Lowest level of a quantum-well structure with 200 meV barriers

In this cross-section the outer rectangles reach to infinity. The inner columns are 3, 5 and 5 nm wide, and the inner rows, from the top, 5 and 4 nm high.

  1    2    3    4    5
  6   [7]   8   [9]  10
 11  [12] [13] [14] [15]
 16  [17]  18   19   20

Brackets mark the well material, with V = 0 and effective mass m = 0.2. Elsewhere V = 200 meV and m = 0.22. Bound the lowest level E of −∇·c∇ + V in the plane, where c = (38.1/m) meV·nm², and its binding energy below the continuum of the quantum wells. Then bound the probabilities of some well-occupied rectangles.

Bounds, including those on the binding energy and probabilities, are rounded outwards (lower ones down, upper ones up). Gaps, binding energies and the probabilities' ranges come from the printed bounds.

In meV and nm, c = 190.5 in the well and 173.2 outside. Motion along any one column or row costs at least that line's one-dimensional lowest level ε.

line | well widths | ε ≥
column 1, 6, 11, 16 | no well | 200
column 2, 7, 12, 17 | unbounded | 0
column 3, 8, 13, 18 | 4 nm | 50.1
column 4, 9, 14, 19 | 9 nm | 15.3
column 5, 10, 15, 20 | 4 nm | 50.1
row 1, 2, 3, 4, 5 | no well | 200
row 6, 7, 8, 9, 10 | 3 nm and 5 nm | 37.2
row 11, 12, 13, 14, 15 | unbounded | 0
row 16, 17, 18, 19, 20 | 3 nm | 70.4

The outermost lines put the continuum's edge between 50.104 and 50.105. With ε as the potential along the other axis, and the smaller c throughout, the adiabatic bound is E ≥ 32.0 by columns and 25.8 by rows. Hard walls around a 5×9 nm rectangle give E ≤ 190.5×106π²/2025 ≤ 98.5, too high to show binding.

Hersch's method gives each shared border its own number p, and adds p∫ψ² over that border to the energy on one side and −p∫ψ² on the other, which changes nothing in total. Each rectangle then separates into intervals with these Robin coefficients at their ends (c∂ψ/∂n + pψ = 0), and E is at least the lowest rectangle's level. The table gives each interval's two coefficients and its ground state, with rounded constants and coordinates measured within the rectangle, and adds up the exact levels, each rounded down.

rectangle | x ends: ground state | y ends: ground state | level ≥
1 | (open, −84): exp(0.485x) | (−144, open): exp(−0.831y) | 200 − 40.8 − 119.8 = 39.4
2 | (84, 120): cos(0.544x − 0.73) | (−192, open): exp(−1.11y) | 200 + 51.3 − 212.9 = 38.4
3 | (−120, −154): cosh(0.891x − 1.0) | (−64, open): exp(−0.370y) | 200 − 137.6 − 23.7 = 38.7
4 | (154, 156): sin(0.444(5−x) + 0.46) | (−184, open): exp(−1.06y) | 200 + 34.1 − 195.5 = 38.6
5 | (−156, open): exp(−0.901x) | (−62, open): exp(−0.358y) | 200 − 140.6 − 22.2 = 37.2
6 | (open, −166): exp(0.959x) | (−32, 144): sinh(0.109(5−y) + 0.13) | 200 − 159.2 − 2.1 = 38.7
7 | (166, 96): sin(0.571x + 0.58) | (−70, 192): sinh(0.358(5−y) + 0.37) | 62.1 − 24.4 = 37.7
8 | (−96, −126): cosh(0.734x − 0.98) | (−108, 64): cosh(0.624(5−y) + 0.68) | 200 − 93.4 − 67.5 = 39.1
9 | (126, 126): sin(0.407x + 0.55) | (−20, 184): sin(0.168(5−y) + 0.17) | 31.6 + 5.3 = 36.9
10 | (−126, open): exp(−0.728x) | (−110, 62): cosh(0.636(5−y) + 0.64) | 200 − 91.7 − 70.1 = 38.2
11 | (open, −174): exp(1.00x) | (24, 32): cos(0.269y − 0.48) | 200 − 174.9 + 12.5 = 37.6
12 | (174, −26): sin(0.272x + 0.29) | (46, 70): cos(0.352y − 0.60) | 14.1 + 23.6 = 37.7
13 | (26, −32): cosh(0.175x + 1.0) | (156, 108): sin(0.478y + 0.53) | −5.9 + 43.5 = 37.6
14 | (32, 38): cos(0.252x − 0.59) | (172, 20): sin(0.366y + 0.39) | 12.0 + 25.5 = 37.5
15 | (−38, open): exp(−0.199x) | (166, 110): sin(0.484y + 0.51) | −7.6 + 44.6 = 37.0
16 | (open, −166): exp(0.959x) | (open, −24): exp(0.139y) | 200 − 159.2 − 3.4 = 37.4
17 | (166, 48): sin(0.504x + 0.52) | (open, −46): exp(0.241y) | 48.3 − 11.2 = 37.1
18 | (−48, −32): cosh(0.344(5−x) − 0.60) | (open, −156): exp(0.901y) | 200 − 20.5 − 140.6 = 38.9
19 | (32, 24): cos(0.238x − 0.66) | (open, −172): exp(0.993y) | 200 + 9.7 − 170.9 = 38.8
20 | (−24, open): exp(−0.139x) | (open, −166): exp(0.959y) | 200 − 3.4 − 159.2 = 37.4

Hence E ≥ 36.9, set by rectangle 9. Subdividing tightens this. Each row below uses the optimal p on its grid for the lower bound, and Rayleigh–Ritz with piecewise biquadratic functions for the upper one. Those end in exponential tails.

parts per inner side | per open side | numbers p | lower | upper | gap/binding | time
1 | 1 | 31 | 37.44 | 42.66 | 46% | 6 ms
2 | 2 | 142 | 38.21 | 39.08 | 7.7% | 20 ms
4 | 4 | 604 | 38.63 | 38.86 | 2.0% | 40 ms
8 | 8 | 2488 | 38.776 | 38.831 | 0.49% | 0.3 s
16 | 17 | 10676 | 38.815 | 38.829 | 0.12% | 2.4 s

It binds by 11.275 to 11.290 meV (the table divides by the first), where the adiabatic bound allows 18.2 and the certificate 13.3.

Add a potential ±v where the ground state has probability P. As a trial state it gives E(±v) ≤ E ± vP, so with E ≤ 38.829, Hersch's lower bounds on E(+v) and E(−v) confine P.

place | v | E(+v) ≥ | E(−v) ≥ | proved range of P | best trial state
14 | 2 | 39.561 | 37.966 | 36.6% to 43.2% | 40.0%
9 | 2 | 39.302 | 38.219 | 23.6% to 30.5% | 27.0%
13 | 2 | 39.025 | 38.505 | 9.8% to 16.2% | 12.9%
15 | 2 | 38.998 | 38.528 | 8.4% to 15.1% | 11.7%
the barrier | 5 | 39.069 | 38.474 | 4.8% to 7.1% | 6.0%